Free energy of the Ising model with couplings of both signs on the NiAs net with two types of bond

The infinite NiAs net has sites A, B, C and D in each cell (x,y,z). With a bare letter meaning cell 0, the bonds of type 1 are the translates of A–B, A–B(1,0,0), A–B(0,1,0), B–C, B–C(1,0,0) and B–C(0,1,0); those of type 2 are the translates of A–D(0,0,−1), A–D(1,0,−1), A–D(0,1,−1), C–D, C–D(−1,0,0) and C–D(0,−1,0). Each site has a spin + or −, and δᵢⱼ is 1 for equal spins and 0 otherwise. The Boltzmann weight has a factor (6/5)^δᵢⱼ for each bond of type 1 and (2/3)^δᵢⱼ for each bond of type 2. Up to a shift of the energy's zero, that is H = −ΣJσᵢσⱼ with βJ₁ = 0.091 and βJ₂ = −0.203. Z sums these weights on a box of N sites with free boundaries. Bound p = lim (ln Z)/N, which is −βf per site.

Bounds are rounded outwards (lower ones down, upper ones up), and the gaps between them come from the printed numbers.

The best product state found is uniform. By Gibbs–Bogoliubov, p is at least any state's entropy plus its mean log weight, here ln 2 + (3/4) ln(6/5) + (3/4) ln(2/3), so p ≥ 0.5257.

Order the sites by z, then y, then x, then letter, and write the weight as a product of one factor W per site, which depends on that site and on a few earlier ones, its shield. Summing over the last site turns its W into a number R(shield), and so on backwards, so each site multiplies Z by between min R and max R. Moving a positive factor from some sites in one W to their translates in another leaves p unchanged, and can make R more even. Each site is numbered 0, and its shield 1, 2, … is the first k of its list, but always includes those before the semicolon, with which it interacts.
A: D(0,1,−1), D(1,0,−1), D(0,0,−1); A(−1,0,0), A(1,−1,0), A(0,−1,0), D(1,−1,0), D(1,1,−1), D(−1,0,0), D(2,−1,0)
B: A, A(−1,0,0), A(0,−1,0); D(−1,0,0), D(1,−1,0), D(0,−1,0), B(−1,0,0), B(1,−1,0), B(0,−1,0), D(2,−1,0)
C: B, D(−1,0,0), B(−1,0,0), D(0,−1,0), B(0,−1,0); D(1,−1,0), B(1,−1,0), D(2,−1,0), A, A(−1,0,0)
D: C; D(1,−1,0), D(−1,0,0), D(0,−1,0), B, B(1,−1,0), D(2,−1,0), A, A(−1,0,0), A(1,−1,0)
Shield states are listed up to reversing all spins.

With nothing moved, only the sites that interact with site 0 matter.
A: W = (2/3)^(δ₀₁ + δ₀₂ + δ₀₃), so R(+++) = 8/27 + 1 = 35/27, R(++−) = R(+−+) = R(+−−) = 4/9 + 2/3 = 10/9.
B: W = (6/5)^(δ₀₁ + δ₀₂ + δ₀₃), so R(+++) = 216/125 + 1 = 341/125, R(++−) = R(+−+) = R(+−−) = 36/25 + 6/5 = 66/25.
C: W = (6/5)^(δ₀₁ + δ₀₃ + δ₀₅) · (2/3)^(δ₀₂ + δ₀₄), so R(+++++) = 0.768 + 1 = 1.768, R(++++−) = R(++−++) = R(+−−−−) = 0.640 + 1.200 = 1.840, R(+++−+) = R(+−+++) = 1.152 + 0.667 = 1.819, R(++−+−) = R(+−+−−) = R(+−−−+) = 0.533 + 1.440 = 1.973, R(+−+−+) = 1.728 + 0.444 = 2.172, and otherwise R = 1.760.
D: W = (2/3)^δ₀₁, and R = 2/3 + 1 = 5/3 always.
Hence, rounding outwards, 10/9 × 66/25 × 1.760 × 5/3 ≤ e^(4p) ≤ 35/27 × 341/125 × 2.173 × 5/3, and 0.538 ≤ p ≤ 0.638.

At k = 3, move factors from 1,2 of A to 0,2 of D and 2,3 of A to 0,3 of D.
A: W = (2/3)^(δ₀₁ + δ₀₂ + δ₀₃) · (10/11)^(δ₁₂ + δ₂₃), so R(+++) = 0.245 + 0.826 = 1.071, R(++−) = R(+−−) = 0.404 + 0.606 = 1.010, R(+−+) = 0.444 + 0.667 = 1.111.
B: W = (6/5)^(δ₀₁ + δ₀₂ + δ₀₃), so R(+++) = 216/125 + 1 = 341/125, R(++−) = R(+−+) = R(+−−) = 36/25 + 6/5 = 66/25.
C: W = (6/5)^(δ₀₁ + δ₀₃ + δ₀₅) · (2/3)^(δ₀₂ + δ₀₄), so R(+++++) = 0.768 + 1 = 1.768, R(++++−) = R(++−++) = R(+−−−−) = 0.640 + 1.200 = 1.840, R(+++−+) = R(+−+++) = 1.152 + 0.667 = 1.819, R(++−+−) = R(+−+−−) = R(+−−−+) = 0.533 + 1.440 = 1.973, R(+−+−+) = 1.728 + 0.444 = 2.172, and otherwise R = 1.760.
D: W = (2/3)^δ₀₁ · (11/10)^(δ₀₂ + δ₀₃), so R(+++) = 121/150 + 1 = 271/150, R(++−) = R(+−+) = 11/15 + 11/10 = 11/6, R(+−−) = 2/3 + 121/100 = 563/300.
Hence, rounding outwards, 1.010 × 66/25 × 1.760 × 271/150 ≤ e^(4p) ≤ 1.112 × 341/125 × 2.173 × 563/300, and 0.534 ≤ p ≤ 0.629.

At k = 4, move factors from 1,2 of A to 0,2 of D; 1,3 of A to 0,4 of D; 2,3 of A to 0,3 of D; 1,2 of C to 0,4 of B and 2,4 of C to 0,2 of D.
A: W = (2/3)^(δ₀₁ + δ₀₂ + δ₀₃) · (12/13)^(δ₁₂ + δ₁₃ + δ₂₃), so R(++++) = R(+++−) = 0.233 + 0.787 = 1.020, and otherwise R = 1.026.
B: W = (6/5)^(δ₀₁ + δ₀₂ + δ₀₃) · (22/23)^δ₀₄, so R(++++) = 1.653 + 1 = 2.653, R(+++−) = 1.728 + 0.957 = 2.685, R(++−+) = R(+−++) = R(+−−−) = 1.377 + 1.200 = 2.577, R(++−−) = R(+−+−) = R(+−−+) = 1.440 + 1.148 = 2.588.
C: W = (6/5)^(δ₀₁ + δ₀₃ + δ₀₅) · (2/3)^(δ₀₂ + δ₀₄) · (23/22)^δ₁₂ · (20/21)^δ₂₄, so R(+++++) = 1.760, R(++++−) = R(++−++) = 1.832, R(+++−+) = 1.901, R(+++−−) = R(++−−+) = R(++−−−) = 1.840, R(++−+−) = 1.965, R(+−+++) = 1.819, R(+−++−) = R(+−−++) = R(+−−+−) = 1.760, R(+−+−+) = 1.646 + 0.423 = 2.069, R(+−+−−) = R(+−−−+) = 1.879, R(+−−−−) = 1.1429 + 0.6095 ≈ 1.752.
D: W = (2/3)^δ₀₁ · (13/12)^(δ₀₂ + δ₀₃ + δ₀₄) · (21/20)^δ₀₂, so R(++++) = 0.890 + 1 = 1.890, R(+++−) = R(++−+) = 0.822 + 1.083 = 1.905, R(++−−) = 0.758 + 1.174 = 1.932, R(+−++) = 0.782 + 1.138 = 1.920, R(+−+−) = R(+−−+) = 0.7222 + 1.2323 ≈ 1.955, R(+−−−) = 0.667 + 1.335 = 2.002.
Hence, rounding outwards, 1.019 × 2.577 × 1.752 × 1.889 ≤ e^(4p) ≤ 1.026 × 2.685 × 2.069 × 2.002, and 0.540 ≤ p ≤ 0.609.

Next, arbitrary moved factors are optimized for each side separately, the lower one by a local search. The upper bound is then the Markov entropy decomposition, which replaces the entropy per site by that of a site given its shield. Gaps are relative to Δ = p − 0.5258, the gain over uniformly random states, which is 0.0393 at the midpoint of the best bounds.
k | shield states | p ≥ | p ≤ | gap/Δ | time
1 | 25 | 0.538 | 0.638 | 254% | 0.1 s
2 | 26 | 0.538 | 0.608 | 178% | 0.1 s
3 | 28 | 0.538 | 0.605 | 170% | 0.1 s
4 | 40 | 0.547 | 0.591 | 112% | 0.1 s
6 | 128 | 0.558 | 0.577 | 48% | 0.2 s
8 | 512 | 0.560 | 0.571 | 28% | 0.5 s
10 | 2,048 | 0.5622 | 0.5680 | 15% | 4 s

The Bethe approximation, 0.5626, is not excluded by the bounds. At k = 8, the upper bound is 0.638 with nothing moved, no better with one-site factors, 0.572 with pairs, no better with triples and 0.571 with four-site factors, as with all factors.

The local distribution that attains the k = 10 upper bound has, uncertified, ⟨δᵢⱼ⟩ = 0.574 on type 1 and ⟨δᵢⱼ⟩ = 0.378 on type 2, against 0.500 and 0.500 in the product state. With the weight (2/3)^(δᵢⱼ) changed to w^(δᵢⱼ), w = 5/9 gives p ≤ 0.4753 and w = 4/5 gives p ≤ 0.6800. As p is convex in ln w, with slope (3/2)⟨δᵢⱼ⟩ on type 2, chords to p ≥ 0.5622 prove 0.31 ≤ ⟨δᵢⱼ⟩ ≤ 0.44, averaged over bonds of type 2.